Handy–Bessis bounds for the potential −x⁴ on −1 < x < 1

A particle is held in −1 < x < 1 by hard walls, where ψ = 0. It has H = p² + V, with V = −x⁴ and ħ = 2m = 1. Bound the lowest level, E₀.

Bounds, including derived ones, are rounded outwards (lower ones down, upper ones up). Widths and widening factors come from the printed numbers.

The lowest state has no node, so μₜ = ∫xᵗψ dx are the moments of a positive measure. For a test function h, (H − E)h = R with
  R = −h″ + (−x⁴ − E)h.
At E = E₀, ∫Rψ dx = −σh(−1) − σh(1), where σ = |ψ′| at x = 1. Taking h = xᵗ for even t gives
  −μₜ₊₄ − Eμₜ − t(t − 1)μₜ₋₂ + 2σ = 0
With μ₀ = 1, in terms of E, μ₂ and μ₄,
  σ = 0.5E + 0.5μ₄
  μ₆ = −2 + E − Eμ₂ + μ₄
  μ₈ = E − 12μ₂ + μ₄ − Eμ₄
  μ₁₀ = 3E − E² + E²μ₂ − 29μ₄ − Eμ₄
  μ₁₂ = 112 − 55E − E² + 68Eμ₂ − 55μ₄ − Eμ₄ + E²μ₄

Their Hankel matrix must be positive, also when weighted by 1 − x². For instance,
  μ₂μ₆ − μ₄² = −2μ₂ + Eμ₂ − Eμ₂² + μ₂μ₄ − μ₄² ≥ 0
  μ₄μ₈ − μ₆² = −4 + 4E − E² − 4Eμ₂ + 2E²μ₂ + 4μ₄ − Eμ₄ − E²μ₂² − 12μ₂μ₄ + 2Eμ₂μ₄ − Eμ₄² ≥ 0
Where that fails, some h has R > 0 and is not negative at a wall, which the integral above forbids at E₀. At E = 1.8,
  h = −x² + 1.06
  h″ = −2
  R = x⁶ − 1.06x⁴ + 1.8x² + 0.092
R is positive for −1 < x < 1, with minimum 0.092 at x = 0. As h > 0 too, the local energy E + R/h exceeds E, and E₀ > 1.8 (Barta).
At E = 2.38,
  h = x⁴ − 6.2x² + 5.205
  h″ = 12x² − 12.4
  R = −x⁸ + 6.2x⁶ − 7.585x⁴ + 2.756x² + 0.0121
R is positive for −1 < x < 1, with minimum 0.012 at x = 0. Also h > 0, so E₀ > 2.38.
At E = 2.47,
  h = −x⁴ + 5.7x² − 4.69
  h″ = −12x² + 11.4
  R = x⁸ − 5.7x⁶ + 7.16x⁴ − 2.079x² + 0.1843
R is positive for −1 < x < 1, with minimum 0.0098 at x ≈ ±0.429. Here h(1) = 0.01, and h changes sign just inside the walls. Kept only where h < 0, so that hR < 0, the test function is a trial state of energy below E, so E₀ < 2.47.
The table has the best bounds found as more moments are used, each with an exactly checked h. Diagonalization guides the search for E. The interval's width is relative to the first excitation energy, E₁ − E₀ ≈ 7.33.

moments up to | largest parity block | E₀ | width | seconds
x⁴ | 2 | ≥ −1.1 | — | 0.03
x⁶ | 2 | ≥ 1.99 | — | 0.04
x⁸ | 3 | [2.391, 2.461] | 0.0095 | 0.05
x¹⁰ | 3 | [2.413, 2.450] | 0.0050 | 0.04
x¹² | 4 | [2.4246, 2.4268] | 3.0×10⁻⁴ | 0.05
x¹⁴ | 4 | [2.425982, 2.426009] | 3.7×10⁻⁶ | 0.06
x¹⁶ | 5 | [2.4259896, 2.4259973] | 1.1×10⁻⁶ | 0.05
x²⁰ | 6 | [2.42599418, 2.42599419] | 1.4×10⁻⁹ | 0.08

With moments up to x⁸: leaving out the matrix weighted by 1 − x² widens the interval to [1.99, 2.51], by a factor of 7.4.

Let E* be the lowest level for odd states. With test functions x h,
  R = −h″ − 2x⁻¹h′ + (−x⁴ − E)h
  −μₜ₊₄ − Eμₜ − t(t + 1)μₜ₋₂ + 2σ = 0
  σ = 0.5E + 0.5μ₄
  μ₆ = −6 + E − Eμ₂ + μ₄
  μ₈ = E − 20μ₂ + μ₄ − Eμ₄
At E = 9.65,
  h = −x⁶ + 5.6x⁴ − 12.1x² + 7.504
  h′ = −6x⁵ + 22.4x³ − 24.2x
  h″ = −30x⁴ + 67.2x² − 24.2
  R = x¹⁰ − 5.6x⁸ + 21.75x⁶ − 19.544x⁴ + 4.765x² + 0.1864
R is positive for −1 < x < 1, with minimum 0.049 at x ≈ ±0.752. Also h > 0, so E* > 9.65.
At E = 9.86,
  h = x⁶ − 6.4x⁴ + 14.2x² − 8.797
  h′ = 6x⁵ − 25.6x³ + 28.4x
  h″ = 30x⁴ − 76.8x² + 28.4
  R = −x¹⁰ + 6.4x⁸ − 24.06x⁶ + 29.901x⁴ − 12.012x² + 1.53842
R is positive for −1 < x < 1, with minimum 0.026 at x ≈ ±0.544. Here h(1) = 0.003, and h changes sign just inside the walls, so E* < 9.86.
Moments up to x²⁰ put E* in [9.75500925, 9.75500934], and E* − E₀ in [7.32901506, 7.32901516].